The spin of six strongly repelling electrons on a seven-site cluster with 15 bonds

The seven sites have one orbital each, and the 15 bonds are 1–2–3, 4–5, 6–7, 1–3, 1–4, 1–5, 1–6, 1–7, 2–4, 2–5, 2–6, 2–7, 4–6 and 4–7. The Hamiltonian is H = −t Σ hᵢⱼ + U Σ nᵢ↑nᵢ↓, where hᵢⱼ = Σσ (c†ᵢσ cⱼσ + h.c.) hops along a bond. Here t = 1, so energies are in units of t.

This finite Hubbard model holds six electrons, and E(S) is its lowest energy with total spin S. Which spin does the ground state have at large U, and from which U on can that be proved?

Each U that suffices for the proof is rounded up, as are bounds marked ≤. Ratios come from the printed numbers.

The one-electron levels are −4.609813, −0.586846, −0.262615, 1 (twice), 1.309532 and 2.149743. The fully polarized state fills the lowest six, for an energy of −2.1497 at any U. There is one hole, and the product of the matrix elements −t is negative around the loop through sites 1, 2 and 3, so Nagaoka's sign condition fails. Let T be the hopping, P project on states with no doubly occupied site, and Q = 1 − P. At U = ∞ only PTP is left.

S | multiplets in P | in Q | lowest of T | lowest of PTP
0 | 35 | 455 | −10.9185 | −2.79516
1 | 63 | 525 | −9.6559 | −2.76657
2 | 35 | 105 | −8.0691 | −2.70542
3 | 7 | 0 | −2.1497 | −2.14974

The singlet wins at U = ∞, and since that state feels no repulsion, its energy E* ≈ −2.79516 is an upper bound at every U. For another spin, let γ be the height of PTP above E*, and κ the depth of T below E*, so that Q(H − E*)Q ≥ U − κ. With B = QTP, the Schur complement shows that this spin lies above E* once U > κ + ‖B(PTP − E*)⁻¹B†‖, and more crudely once U > κ + ‖B‖²/γ. For S = 1 the crude value is about 6.8607 + 26.18/0.02859. Keeping all of QHQ gives the exact U at which the spin passes E*. Each value is rounded up and verified (0.2 s in all), and covers every larger U. S = 3 has no states in Q, and stays above E*.

S | κ | γ | ‖B‖² | U that suffices: crude | with the resolvent | with all of QHQ
1 | 6.8607 | 0.02859 | 26.18 | 923 | 760 | 752
2 | 5.2739 | 0.08974 | 20.00 | 229 | 194 | 188

So the ground state is a singlet for every U ≥ 752. The crude test asks for 1.23 times that, and the resolvent for 1.01 times. The singlet's own energy is lower at finite U, and an upper bound found at one U holds for all smaller U. Using it in place of E* extends the proof a step at a time.

from U | E(0) ≤ | first other spin to reach it | proved down to U
752 | −2.8286 | 1 | 347
347 | −2.8677 | 1 | 213
213 | −2.9131 | 1 | 147
147 | −2.9658 | 1 | 108
108 | −3.0268 | 1 | 84.6
84.6 | −3.0901 | 1 | 69
69 | −3.1557 | 1 | 57.9
57.9 | −3.2234 | 1 | 49.6

Together these prove S = 0 for all U ≥ 49.6, where we stop. Uncertified values of E(S) − E*, for the spins that depend on U, are:

U | S = 0 | S = 1 | S = 2
10 | −2.160 | −1.998 | −1.527
20 | −1.182 | −1.088 | −0.760
50 | −0.494 | −0.424 | −0.246
100 | −0.250 | −0.188 | −0.079
200 | −0.126 | −0.079 | 0.005
500 | −0.050 | −0.014 | 0.056
1000 | −0.025 | 0.007 | 0.073

Other electron numbers N < 7 go the same way. Near ties at U = ∞ are left undecided.

N | E* | other S | κ | γ | ‖B‖² | U with the resolvent | with all of QHQ
2 | −7.4267 (S = 0) | 1 | −2.2300 | 2.2300 | 0.00 | 0 | 0
3 | −7.4231 (S = 1/2) | 3/2 | −1.9638 | 1.9638 | 0.00 | 0 | 0
4 | −6.884 (S = 0 or 1, within 0.01) | – | – | – | – | – | –
5 | −5.0397 (S = 1/2) | 3/2 | 4.0294 | 0.1270 | 22.28 | 175 | 169
5 | the same | 5/2 | −1.5804 | 1.5804 | 0.00 | 0 | 0